LiB⁷⁺ at a bond length of 0.25: a short moment bootstrap, with its complete proof

An electron moves around two fixed nuclei on the z axis: A, of charge 5, at z = −0.125, and B, of charge 3, at z = 0.125. The boron nucleus is A, not B. The electron's distances are a from A and b from B. E is the ground-state energy. In atomic units, without the constant Coulomb energy between A and B,
  H = −∇²/2 + V, with V = −5/a − 3/b.
A large variational calculation gives a computed E, which guides the searches but is not used in the proofs. The task is to bound E from both sides without a basis set, by a proof that can be checked by hand.

The configurations are |a − b| ≤ 0.25 ≤ a + b. Let c = (a² + b² − 0.0625)/(2ab), the cosine of the angle between the directions to A and B. The lowest state is unique and has no nodes, so it is a function of a and b. With Δ = ∇²,
  |∇a|² = 1, |∇b|² = 1, ∇a·∇b = c, Δa = 2/a, Δb = 2/b.

Let ψ be the lowest state, ⟨X⟩ the mean of X with weight |ψ|², and g = ∇ ln ψ. For any function f, ⟨f(H − E)⟩ = 0, which after integrating by parts reads
  ⟨f|g|²/2 + f(V − E) − Δf/4⟩ = 0.
For any vector field Y, integrating by parts gives
  ⟨Y·g + div Y/2⟩ = 0,
where div(h∇v) = ∇h·∇v + hΔv. Here Y and ∇f must stay bounded near the charges, have no jumps, and grow at most like a power, so that no boundary term is left. The bootstrap keeps a few of these identities, forgets that they come from a wave function, and allows any probability distribution of the configuration and of g that satisfies them. The bound is the lowest energy of any allowed distribution. An identity that this distribution already satisfies can't improve it alone. One that it violates may not either, if other distributions tie with it. To prove a bound, add the identities with multipliers, so that f and Y become sums. Completing the square in g gives
  ⟨f(V − E) − Δf/4 + div Y/2 − |Y|²/(2f)⟩ ≤ 0, provided that f ≥ 0.
So if the function in these brackets is nowhere negative with E₀ in place of E, then (E − E₀)⟨f⟩ ≥ 0, and E ≥ E₀. “Proved” means that this was verified rigorously for all configurations by Bernstein subdivision. Proved bounds are rounded outwards, the window comes from the printed bounds, and its percentage is rounded up. Limits are for ε → 0⁺, and a vanishing probability can still add to a mean that is large there. The distributions are rounded, so they meet even the kept identities only to within about 3% of their terms.

Each round scans a list of 12 simple identities for single additions, taking each f with its matching Y. It also looks for groups, by adding all the identities up to some degree and, if they gain, dropping the least useful in turn. It sets aside additions that gain too little, are numerically doubtful, or would bring more than 6 new identities or 11 in all. Of the rest it keeps the one with the largest estimate of ln(old gap/new gap)/(n + 1), even if another has a better bound. Here n is the number of identities added, and the gap is to the computed E. Any other additions shown are picked afterwards, and only if their bounds are worse and don't nearly tie. The tests on the distributions also come afterwards, and play no part in the choice.

Start with (1), (2) and (3):
  (1) f = 1: ⟨|g|²⟩/2 − 5⟨1/a⟩ − 3⟨1/b⟩ − E = 0.
  (2) Y = ∇a: ⟨∇a·g⟩ + ⟨1/a⟩ = 0.
  (3) Y = ∇b: ⟨∇b·g⟩ + ⟨1/b⟩ = 0.
With f = 1 and Y = 5∇a + 3∇b, E ≥ −32 is proved.
The allowed distribution with the lowest energy is about this one (computed), which no wave function has:
  probability 1 at a = 0.2, b = 0.45 (on the axis, on the side of A), with g = −5∇a − 3∇b
  probability 5.8ε at a = 0.25 + ε, b = ε (at B), with g = −5∇a − 3∇b
  probability 3ε at a = ε, b = 0.25 + ε (at A), with g = −5∇a − 3∇b

Round 1. Some of the candidate identities, tested on this distribution with E = −32:
  (4) f = a: ⟨a|g|²⟩/2 − ⟨1/a⟩/2 − 5 − 3⟨a/b⟩ − E⟨a⟩ = 0.
    Here the left side is 6.40 − 4.00 − 5.00 − 5.68 + 6.40 ≈ −1.88.
  (5) Y = a∇a: ⟨a∇a·g⟩ + 3/2 = 0.
    Here the left side is −1.60 + 1.50 ≈ −0.10.
  (6) Y = a∇b: ⟨a∇b·g⟩ + ⟨a/b⟩ + ⟨c⟩/2 = 0.
    Here the left side is −1.60 + 1.89 + 0.50 ≈ 0.79.
  (7) f = b²: ⟨b²|g|²⟩/2 − 3/2 − 5⟨b²/a⟩ − 3⟨b⟩ − E⟨b²⟩ = 0.
    Here the left side is 6.48 − 1.50 − 6.00 − 1.35 + 6.48 ≈ 4.11.
  (8) Y = b²∇a: ⟨b²∇a·g⟩ + ⟨b²/a⟩ + ⟨bc⟩ = 0.
    Here the left side is −1.62 + 1.20 + 0.45 ≈ 0.03.
  (9) Y = b²∇b: ⟨b²∇b·g⟩ + 2⟨b⟩ = 0.
    Here the left side is −1.62 + 0.90 ≈ −0.72.
  (10) f = b: ⟨b|g|²⟩/2 − ⟨1/b⟩/2 − 3 − 5⟨b/a⟩ − E⟨b⟩ = 0.
    Here the left side is 14.4 − 4.0 − 3.0 − 15.0 + 14.4 ≈ 6.8.
  (11) Y = b∇a: ⟨b∇a·g⟩ + ⟨b/a⟩ + ⟨c⟩/2 = 0.
    Here the left side is −3.60 + 3.00 + 0.50 ≈ −0.10.
  (12) Y = b∇b: ⟨b∇b·g⟩ + 3/2 = 0.
    Here the left side is −3.60 + 1.50 ≈ −2.10.
Adding identities to those kept so far would give (computed):
  (4), (5) and (6): E ≥ −27.1
  (7), (8) and (9): E ≥ −28.0
  (5), (10), (11) and (12): E ≥ −24.4
Keep (5), (10), (11) and (12). Leaving one of them out would give, for example (computed):
  (10), (11) and (12) alone: E ≥ −26.9
  (5), (10) and (11) alone: E ≥ −25.1
With none left out, the optimum is near f = 1 + 1.29b and Y = (2.75 − 2.71a + 15.5b)∇a + (4.11 − 3.78b)∇b.
The search goes on, and adds identities in two more rounds. A short proof is then sought for each round in turn, from the last back, and this is the latest round that gives one. The best bound proved along the way, by Bernstein subdivision, is E ≥ −23.984, with f = 1 − 0.45a − 0.13b + 0.86b² and Y = (3.353 − 4.3a + 6.2b)∇a + (2.378 + 1.2a − 3.6b + 3b²)∇b.

No short proof is found for E₀ = −24.5 or −24.6, so settle for E₀ = −25. Try larger and larger scales for the multipliers, rounding them to whole numbers one at a time and optimizing the rest again. The shortest proof found has f = 4 + 6b and Y = (11 − 11a + 66b)∇a + (17 − 14b)∇b. Then
  Δf = 12/b
  div Y = 22/a + 34/b − 75 + 132b/a + 66c
  |Y|² = (11 − 11a + 66b)² + (17 − 14b)² + 2c(11 − 11a + 66b)(17 − 14b)
  U = f(V − E₀) − Δf/4 + div Y/2 = −9/a + 2/b + 44.5 + 36b/a + 150b + 33c
No term of f is negative, so it remains to show that 2fU ≥ |Y|². Multiply by D = 16ab, which is positive:
  2DU = −33 + 64a − 288b + 528a² + 1424ab + 1680b² + 4800ab²
  D|Y|² = −187 + 187a − 968b + 2992a² + 6406ab + 3916b² − 2992a³ + 11616a²b + 12624ab² + 15488b³ + 4400a³b − 38016a²b² + 75296ab³ − 14784b⁴
  N = D(2fU − |Y|²) = 55 + 69a − 382b − 880a² − 326ab + 1076b² + 2992a³ − 8448a²b + 15120ab² − 5408b³ − 4400a³b + 38016a²b² − 46496ab³ + 14784b⁴
Put a = v/4 + w and b = 1/4 − v/4 + w, with 0 ≤ v ≤ 1 and w ≥ 0. Then
  N = 35v + 272w + 214.5v² − 1590vw + 464w² − 590.5625v³ + 2687.25v²w + 1965vw² + 2076w³ + 405.0625v⁴ − 2239.5v³w + 792v²w² + 6264vw³ + 1904w⁴
Rounding each coefficient down gives N ≥ Q, where
  Q = 35v + 272w + 214v² − 1590vw + 464w² − 591v³ + 2680v²w + 1960vw² + 2070w³ + 405v⁴ − 2240v³w + 792v²w² + 6260vw³ + 1900w⁴
    Its terms come closest to cancelling near v = 0.98, w = 0.1, so try simple squares, including some that are small there, and choose among them by linear programming:
    = 2v²(5 + 3vw)(5 − 6v)² + 4v(4 + 15w)(9w − v²)² + 16v(1 − 10w)² + v²(1 + 20v)(8w − v)² + v²(1 − v²)(15v + 320w + 94vw + 40vw²) + 8v²(1 − v)³(5 + 31w²) + (1 − v)⁴(19v + 90w + 306w² + 288vw²) + 102w²(1 − v²)² + 182w(1 − v)⁵ + 56w² + 2070w³ + 1400vw³ + 1900w⁴
In the final forms, every term is a product of squares and of factors that are nonnegative in the allowed ranges, so N ≥ 0 everywhere, and E ≥ −25.

For an upper bound, try ψ = P exp(−S), with S = α(a + b) and P a polynomial. With the parameters optimized (computed), a constant polynomial gives −23.13.
For one more term in it, 13 candidates are tried. The best, and a few of those that do clearly worse, would give:
  a²: −23.24
  b²: −23.71
  a⁴: −23.14
Keep b².

Take S = 9(a + b)/2 and P = 1 + 8b². By the variational principle E ≤ ⟨WP² + |∇P|²/2⟩/⟨P²⟩, where ⟨X⟩ is now the mean of X with weight exp(−2S). Here
  W = V + ΔS/2 − |∇S|²/2 = −1/(2a) + 3/(2b) − 81(1 + c)/4
  P² = 1 + 16b² + 64b⁴
  |∇P|²/2 = 128b²
Put a = 0.125(λ + μ) and b = 0.125(λ − μ). The volume element is proportional to λ² − μ², with μ from −1 to 1 and λ from 1 to ∞. Every integrand is then a polynomial times exp(−kλ), and the integrals Aₙ of λⁿ exp(−kλ) obey Aₙ = A₀ + nAₙ₋₁/k. This gives ⟨1/a⟩ = 468/79, ⟨1/b⟩ = 468/79, ⟨b²/a⟩ = 667/1896, ⟨b⟩ = 433/1896, ⟨c⟩ = 25/79, ⟨b²⟩ ≈ 0.06401, ⟨b⁴/a⟩ ≈ 0.03418, ⟨b³⟩ ≈ 0.02106, ⟨b²c⟩ ≈ 0.03749, ⟨b⁴⟩ ≈ 0.007940 and ⟨b⁴c⟩ ≈ 0.006101.
With the exact means, ⟨P²⟩ ≈ 2.5324 and ⟨WP² + |∇P|²/2⟩ ≈ −60.028, which proves E ≤ −23.70.

Together, −25 ≤ E ≤ −23.70, a window of 1.3. The continuum starts at 0, so the state is bound, and the window is at most 5.5% of its binding energy.